Is the CCSD density matrix that of any state? Hypofluorous acid (HOF) with O–F at 1.7 Å, (8e, 6o)

The model geometry is Cs, with these bond lengths in Å: O–F 1.40; O–H 0.97. Angle: H–O–F 99°. From there O–F is set to 1.7 Å, the pieces moving rigidly. H is the Coulomb Hamiltonian of 8 electrons in the 6 natural orbitals of a ¹A′ CASSCF/cc-pVDZ solution, with 5 inner orbitals (4 a′, 1 a″) kept full. This finite model is defined by its integrals in double precision, and its lower bounds say nothing about the continuum.

Orbitals (Cs labels; main atomic weights):
1 (a′): on O; O 2s 82%
2 (a″): π*(O–F); O 2p 67%, F 2p 33%
3 (a′): σ(O–H); O 2p 67%, H 1s 28%
4 (a′): σ(O–F); F 2p 56%, O 2p 44%
5 (a′): σ*(O–F); O 2p 54%, F 2p 42%
6 (a′): σ*(O–H); H 1s 61%, O 2p 22%

The determinant Φ with occupations |222200⟩ lies at −174.6908 hartree. E is H's lowest singlet eigenvalue, in millihartree (mEh) from there, and −E will be called the correlation energy. Which positivity conditions do the CCSD moments break, and does that take the CCSD energy below E?

Energy bounds are rounded outwards (lower ones down, upper ones up), and the Hartree–Fock, MP2, CCSD and CCSD(T) energies towards E. The bounds' gaps, and the percentages that follow, come from the printed numbers.

⟨H⟩ is linear in the one- and two-electron density matrices (the moments), so its minimum under conditions that every state obeys is a lower bound, here certified in interval arithmetic. The minimizing moments are called the optimum. With annihilators a, occupations n = a†a and their total N, ⟨B†B⟩ ≥ 0 for any linear combination B of monomials aa (D), a†a† (Q) or a†a (G). For aaa (T1) or a†aa (T2), the three-electron terms cancel in ⟨B†B + BB†⟩ ≥ 0. The moments are spin-invariant, and obey the sum rules ⟨X(N − 8)⟩ = ⟨XS_z⟩ = 0 for X = 1 or a†a.

Full CI (65 ¹A′ functions) gives a state Ψ with the leading weights |222200⟩ 0.871, |222020⟩ 0.113, |220202⟩ 0.0088, |221111⟩ 0.0027, |220022⟩ 0.0014, |202220⟩ 0.0012. Ψ proves E ≤ −133.044 and is numerically exact, so a lower bound's gap to that is its own slack. MP2, CCSD (iterated from the CISD amplitudes) and CCSD(T) are floating-point values for the same H, on the restricted Hartree–Fock solution that Φ relaxes to. Its HOMO–LUMO gap is 0.64 hartree. In mEh from Φ, it lies at −2.708, MP2 at −87.450, CCSD at −131.953 and CCSD(T) at −132.803.

The CCSD moments are symmetrized matrix elements between its left (Λ) and right states. They obey the sum rules and give its energy, but since the two states differ, squares need not be positive. Like the optima, they are uncertified. In this selection, n with no arrow counts both spins.
rounded mean of | Ψ | CCSD | DQG+T1+T2 | DQG
n₁ | 1.998 | 1.998 | 1.998 | 1.996
n₂ | 1.997 | 1.997 | 1.997 | 1.997
n₃ | 1.976 | 1.977 | 1.976 | 1.974
n₄ | 1.768 | 1.772 | 1.769 | 1.768
n₅ | 0.236 | 0.232 | 0.236 | 0.238
n₆ | 0.024 | 0.024 | 0.025 | 0.027
a†₅↑a†₅↓a₄↓a₄↑ | −0.317 | −0.315 | −0.317 | −0.317
a†₆↑a†₆↓a₃↓a₃↑ | −0.100 | −0.100 | −0.101 | −0.104
a†₅↑a†₅↓a₂↓a₂↑ | −0.033 | −0.033 | −0.033 | −0.031

An eigenvalue is the least value of a condition's mean square over B with coefficients of norm 1. For the CCSD moments:
condition | eigenvalue | its operator B
D | −0.00008 | 0.96 a₆↓a₆↑ − 0.19 a₅↓a₅↑ − 0.13 a₆↓a₅↑ + 0.13 a₆↑a₅↓ + 0.10 a₃↓a₃↑ + …
Q | −0.00011 | 0.68 a†₄↑a†₄↓ − 0.68 a†₃↑a†₃↓ + 0.24 a†₅↑a†₅↓ + …
G | −0.00040 | 0.60 a†₃↑a₆↑ + 0.60 a†₃↓a₆↓ + 0.36 a†₄↑a₅↑ + 0.36 a†₄↓a₅↓ + 0.10 a†₅↑a₄↑ + …
T1 | −0.00010 | 0.48 a₆↑a₅↓a₁↑ − 0.46 a₆↓a₅↑a₁↑ + 0.45 a₆↓a₆↑a₁↑ + 0.45 a₆↓a₅↑a₃↑ − 0.32 a₆↑a₅↑a₃↓ + …
T2 | −0.00043 | 0.51 n₅↓a₅↑ + 0.36 a†₅↓a₄↓a₄↑ − 0.34 n₄↓a₅↑ + 0.34 a†₃↑a₆↑a₁↑ − 0.29 n₄↑a₅↑ + …

CCSD violates Q, for example on orbitals 4 [σ(O–F)] and 5 [σ*(O–F)]. Take B₁ = a†₅↑a†₅↓ and B₂ = a†₄↑a†₄↓.
rounded mean of | Ψ | CCSD
B₁†B₁ = (1−n₅↑)(1−n₅↓) = 1 − n₅↑ − n₅↓ + n₅↑n₅↓ | 0.88046 | 0.88232
B₂†B₂ = (1−n₄↑)(1−n₄↓) = 1 − n₄↑ − n₄↓ + n₄↑n₄↓ | 0.11425 | 0.11255
B₁†B₂ = a₅↓a₅↑a†₄↑a†₄↓ = a†₄↑a†₄↓a₅↓a₅↑ | −0.31674 | −0.31518
In the last column the cross term's size exceeds the Cauchy–Schwarz limit √(0.88232×0.11255) = 0.31513. For B = 5B₁ + 14B₂, ⟨B†B⟩ = 25×0.88232 + 196×0.11255 − 140×0.31518 = −0.00740, against 0.06090 in Ψ.

CCSD violates G, for example on orbitals 3 [σ(O–H)], 4 [σ(O–F)], 5 [σ*(O–F)] and 6 [σ*(O–H)]. Take B₁ = a†₆↑a₃↓, B₂ = a†₄↑a₅↓ and B₃ = a†₃↑a₆↓.
rounded mean of | Ψ | CCSD
B₁†B₁ = n₃↓(1−n₆↑) = n₃↓ − n₃↓n₆↑ | 0.98640 | 0.98699
B₂†B₂ = (1−n₄↑)n₅↓ = n₅↓ − n₄↑n₅↓ | 0.11459 | 0.11289
B₃†B₃ = (1−n₃↑)n₆↓ = n₆↓ − n₃↑n₆↓ | 0.01049 | 0.01037
B₁†B₂ = a†₃↓a₆↑a†₄↑a₅↓ = −a†₃↓a†₄↑a₆↑a₅↓ | −0.01449 | −0.01482
B₁†B₃ = a†₃↓a₆↑a†₃↑a₆↓ = −a†₃↑a†₃↓a₆↓a₆↑ | 0.10041 | 0.10011
B₂†B₃ = a†₅↓a₄↑a†₃↑a₆↓ = −a†₃↑a†₅↓a₆↓a₄↑ | −0.00639 | −0.00676
For B = 2B₁ − B₂ − 20B₃, the last column gives ⟨B†B⟩ = 4×0.98699 + 0.11289 + 400×0.01037 + 4×0.01482 − 80×0.10011 − 40×0.00676 = −0.01107, against 0.02575 in Ψ.

CCSD violates T1, for example on orbitals 1 [on O], 3 [σ(O–H)], 4 [σ(O–F)], 5 [σ*(O–F)] and 6 [σ*(O–H)]. Take B₁ = a₄↑a₃↑a₁↑, B₂ = a₅↑a₃↑a₁↑ and B₃ = a₆↑a₅↑a₁↑ (braces are anticommutators).
rounded mean of | Ψ | CCSD
{B₁†, B₁} = n₁↑n₃↑n₄↑ + (1−n₁↑)(1−n₃↑)(1−n₄↑) = 1 − n₁↑ − n₃↑ − n₄↑ + n₁↑n₃↑ + n₁↑n₄↑ + n₃↑n₄↑ | 0.872975 | 0.873554
{B₂†, B₂} = n₁↑n₃↑n₅↑ + (1−n₁↑)(1−n₃↑)(1−n₅↑) | 0.114878 | 0.114682
{B₃†, B₃} = n₁↑n₅↑n₆↑ + (1−n₁↑)(1−n₅↑)(1−n₆↑) | 0.001751 | 0.000190
{B₁†, B₂} = [n₁↑n₃↑ − (1−n₁↑)(1−n₃↑)]a†₄↑a₅↑ = −(1 − n₁↑ − n₃↑)a†₄↑a₅↑ | −0.000302 | −0.001798
{B₁†, B₃} = [n₁↑ + (1−n₁↑)]a†₃↑a†₄↑a₆↑a₅↑ = a†₃↑a†₄↑a₆↑a₅↑ | −0.014374 | −0.012835
{B₂†, B₃} = −[n₁↑n₅↑ − (1−n₁↑)(1−n₅↑)]a†₃↑a₆↑ = (1 − n₁↑ − n₅↑)a†₃↑a₆↑ | 0.003115 | −0.001169
For B = B₁ + B₂ + 64B₃, the last column gives ⟨B†B + BB†⟩ = 0.873554 + 0.114682 + 4096×0.000190 − 2×0.001798 − 128×0.012835 − 128×0.001169 = −0.029632, against 6.718193 in Ψ.

CCSD violates T2, for example on orbitals 1 [on O], 2 [π*(O–F)], 3 [σ(O–H)], 4 [σ(O–F)], 5 [σ*(O–F)] and 6 [σ*(O–H)]. Take B₁ = a†₅↓a₃↑a₂↑, B₂ = a†₂↓a₆↑a₄↑, B₃ = a†₄↓a₆↑a₂↑ and B₄ = a†₁↓a₅↑a₂↑, with {B₁†, B₂} = {B₂†, B₄} = 0.
rounded mean of | Ψ | CCSD
{B₁†, B₁} = n₂↑n₃↑(1−n₅↓) + (1−n₂↑)(1−n₃↑)n₅↓ = n₅↓ + n₂↑n₃↑ − n₂↑n₅↓ − n₃↑n₅↓ | 0.872707 | 0.873259
{B₂†, B₂} = (1−n₂↓)n₄↑n₆↑ + n₂↓(1−n₄↑)(1−n₆↑) | 0.113688 | 0.113466
{B₃†, B₃} = n₂↑(1−n₄↓)n₆↑ + (1−n₂↑)n₄↓(1−n₆↑) | 0.003689 | 0.002156
{B₄†, B₄} = (1−n₁↓)n₂↑n₅↑ + n₁↓(1−n₂↑)(1−n₅↑) | 0.000871 | 0.000840
{B₁†, B₃} = [n₂↑ + (1−n₂↑)]a†₃↑a†₄↓a₆↑a₅↓ = a†₃↑a†₄↓a₆↑a₅↓ | −0.028865 | −0.027655
{B₁†, B₄} = [n₂↑ + (1−n₂↑)]a†₁↓a†₃↑a₅↓a₅↑ = a†₁↓a†₃↑a₅↓a₅↑ | −0.000001 | 0.000025
{B₂†, B₃} = −[n₆↑ + (1−n₆↑)]a†₄↑a†₄↓a₂↓a₂↑ = −a†₄↑a†₄↓a₂↓a₂↑ | −0.011953 | −0.011942
{B₃†, B₄} = −[n₂↑ + (1−n₂↑)]a†₁↓a†₆↑a₅↑a₄↓ = −a†₁↓a†₆↑a₅↑a₄↓ | −0.000144 | −0.000156
For B = 2B₁ + 7B₂ + 65B₃ + 12B₄, the last column gives ⟨B†B + BB†⟩ = 4×0.873259 + 49×0.113466 + 4225×0.002156 + 144×0.000840 − 260×0.027655 + 48×0.000025 − 910×0.011942 − 1560×0.000156 = −0.016750, against 6.166171 in Ψ.

The lower bounds L are:
conditions | L | gap over −E | seconds
DQ | −236.035 | 77% | 0.05
DQG | −136.814 | 2.8% | 0.1
DQG+T1 | −134.914 | 1.4% | 0.2
DQG+T1+T2 | −133.107 | 0.047% | 0.8
Each comes with an identity ⟨H⟩ − L = a sum of squares, which holds for any moments that obey the sum rules. Split by condition, the certificates found give, in mEh:
certificate | moments | D | Q | G | T1 | T2 | rounding | ⟨H⟩ − L
DQ | Ψ | 18.524 | 84.467 | – | – | – | 0.000 | 102.991
DQ | CCSD | 18.486 | 85.597 | – | – | – | −0.001 | 104.082
DQG | Ψ | 0.095 | 0.998 | 2.675 | – | – | 0.002 | 3.770
DQG | CCSD | 0.102 | 1.071 | 3.688 | – | – | 0.000 | 4.861
DQG+T1 | Ψ | 0.000 | 0.357 | 0.957 | 0.555 | – | 0.001 | 1.870
DQG+T1 | CCSD | 0.000 | 0.360 | 1.879 | 0.722 | – | 0.000 | 2.961
DQG+T1+T2 | Ψ | 0.000 | 0.002 | 0.009 | 0.000 | 0.051 | 0.001 | 0.063
DQG+T1+T2 | CCSD | 0.000 | 0.006 | 0.057 | 0.000 | 1.091 | 0.000 | 1.154

CCSD is at least 1.091 mEh above E (about 0.82% of −E), although no state has its moments. CCSD(T) is at least 0.241 mEh above E (about 0.18% of −E). MP2 is at least 45.594 mEh above E (about 34% of −E).